Four bosons on Haldane's sphere at 2l = 7 with Coulomb repulsion

N = 4 bosons share the 8 orbitals of one Landau level on a sphere, a finite shell with l = 7/2. That is one flux quantum above the value 2l = 2 N − 2 of Laughlin's ν = 1/2 state. With n_m the number of pairs of angular momentum 2l − m (m even), and Haldane's pseudopotentials V_m as coefficients,
H = 1.0012 n₀ + 0.4028 n₂ + 0.3187 n₄ + 0.29 n₆.
These are the rounded values for 1/r (in units of e²/εℓ) in the n = 0 Landau level, with r the chord in magnetic lengths ℓ and radius √(7/2). There is no neutralizing background. Bound the ground-state energy E.

Bounds are rounded outwards (lower ones down, upper ones up), and the certificate's constant down. Gaps come from the printed numbers.

The 4 numbers n_m ≥ 0 sum to 6. Spread evenly over the pair states they give 3.758, the mean energy of all 330 states. The occupations 10020001 of the L_z orbitals give E ≤ 2.806. An unrestricted condensate (30 ms) gives E ≤ 3.287. The best vector in 24 occupation states (5 ms) gives E ≤ 2.206. Gaps to the best upper bound are given as shares of the 1.552 gained below that mean.

Minimizing ⟨H⟩ over mean n_m, under conditions that every state obeys, bounds E from below. The rank-k density multipole has the square G_k = 4 + 2 Σ R_k(m) n_m ≥ 0, where the 6j symbol in R_k(m) = 8(−1)^m{7/2 7/2 7−m; 7/2 7/2 k} makes it a polynomial in x = (7 − m)(8 − m)/31.5 − 1: R₁ = x, R₂ = (63 x² + 2 x − 21)/40.
With G₁ alone, the minimum 2.164 has n₂ = 3 and n₄ = 3, where R₁ ≈ −0.048, −0.619 and G₁ = 0. Dually, with rounded multipliers, every V_m ≥ 0.4098 + 0.1472 R₁, and Σ R_k n_m ≥ −2, so E ≥ 6·0.4098 − 2·0.1472 ≥ 2.164.
Each row gives the bound, and the multipole that its minimum violates most, both from unrounded n_m.
conditions | E ≥ | gap | worst multipole | time
G_k, k ≤ 1 | 2.164 | 2.7% | all ≥ 0 | <1 ms
Onsager's choice, subtracting the potential's own multipole expansion, gives 1.554 (gap 42%).

A rounded certificate for the full linear program subtracts
0.074 G₁
from H, leaving the constant −0.2960 and pair energies ≥ 0.4098. So E ≥ 6·0.4098 − 0.2960 ≥ 2.162. The best trial state's excess of 0.044 over that sits, by unrounded values, in G₁ (66%) and n₆ (31%), with the other 3% in smaller terms. The unrounded certificate, which isn't printed, proves the stronger 2.164.

In all, 2.164 ≤ E ≤ 2.206, with the lower bound from the unrounded certificate.

The mean n_m at each optimum, and the structure factor from all the unrounded n_m (uncertified):
m | x | spread evenly | linear program | best trial
0 | 0.78 | 2.50 | 0 | 0.0007
2 | −0.05 | 1.83 | 3.00 | 3.73
4 | −0.62 | 1.17 | 3.00 | 1.56
6 | −0.94 | 0.50 | 0 | 0.71
G_k/4 for k = 1, …, 7, linear program: 0, 0.29, 1.58, 1.01, 1.52, 1.96, 1.34.
Best trial: 0.10, 0.35, 1.07, 1.62, 1.65, 1.51, 1.47.

Adding ⟨H⟩ ≤ 2.206 and extremizing each quantity proves that every ground state has ⟨n₀⟩ ≤ 0.09, 2.78 ≤ ⟨n₂⟩ ≤ 4.14, 5.94 ≤ ⟨G₅⟩ ≤ 6.82 and G₁ ≤ 0.564. As L(L + 1) = 15.75 G₁, its angular momentum is L ≤ 2, out of a possible 14.